Thermal magnetization of the spin-½ transverse-field Ising antiferromagnet on the two-sided comb at T = 5

The infinite two-sided comb has sites A, B and C in each cell (x). The bonds are A–A(1), A–B, A–C and their translates, where a bare letter means cell 0. Each site has Pauli matrices X, Y, Z, and H is the sum of XᵢXⱼ over bonds and −4 Zᵢ over sites. Bound ⟨Z₁⟩, where spin 1 is on A, in any equilibrium state at temperature T = 5 that has all of H's symmetries.

Bounds are rounded outwards (lower ones down, upper ones up), unless marked "about". Gaps come from the printed numbers.

In equilibrium no local operator a can lower the free energy, which gives the energy–entropy balance ⟨a†[H,a]⟩/T ≥ ⟨a†a⟩ ln(⟨a†a⟩/⟨aa†⟩). The right side is convex, and so at least its tangent (1 + t)⟨a†a⟩ − c⟨aa†⟩ whenever c ≥ eᵗ.

Number the nearby sites 2 = A(1), 3 = A(−1), 4 = B, 5 = C, 6 = A(2), 7 = B(1), 8 = C(1). Then [H, X₁] = −8iY₁ and [H, Z₁] = −2iY₁X₂ − 2iY₁X₃ − 2iY₁X₄ − 2iY₁X₅, and so on. Symmetry, with complex conjugation, reduces the averages needed below to m₁ = ⟨Z₁⟩, m₂ = ⟨X₁X₂⟩ and m₃ = ⟨X₁X₄⟩. Each inequality is scaled to whole numbers.

For a lower bound:
a = X₂ + iY₂ has ⟨a†a⟩ = 2 − 2m₁, ⟨aa†⟩ = 2 + 2m₁ and ⟨a†[H,a]⟩ = −16 + 16m₁ − 4m₂ − 4m₃, and with t = −1/2, c = 5/8 gives −59 + 109m₁ − 16m₂ − 16m₃ ≥ 0.
As no m exceeds 1 in size, m₁ ≥ 27/109, about 0.248.

For an upper bound:
a = X₂ − iY₂ has ⟨a†a⟩ = 2 + 2m₁, ⟨aa†⟩ = 2 − 2m₁ and ⟨a†[H,a]⟩ = 16 + 16m₁ − 4m₂ − 4m₃, and with t = 2, c = 15/2 gives 61 − 89m₁ − 4m₂ − 4m₃ ≥ 0.
As no m exceeds 1 in size, m₁ ≤ 69/89, about 0.775.

Imposing this for every a on k connected sites, at 12 equally spaced t up to ±2.2, with stationarity and positive density matrices on k + 1 sites, is a semidefinite program. Gaps are relative to a 14-site cluster's uncertified 0.64.
k | shapes of k sites | unknown averages | m₁ ≥ | m₁ ≤ | gap | time
1 | 2 | 8 | 0.364 | 0.740 | 59% | 0.2 s
2 | 2 | 34 | 0.572 | 0.676 | 16% | 0.3 s
3 | 3 | 187 | 0.597 | 0.670 | 11% | 4 s

At k = 3, the range is [−0.986, 0.986] without the balance inequalities, [0.597, 0.975] with only the negative t, [0.407, 0.670] with only the positive t, and [0.592, 0.674] with four t up to ±1.8. Leaving out stationarity gives [0.573, 0.673]. At other temperatures, with the t spaced to suit, it is [0.193, 0.200] at T = 20, [0.361, 0.387] at T = 10, [0.797, 0.911] at T = 5/2 and [0.895, 0.975] at T = 5/4.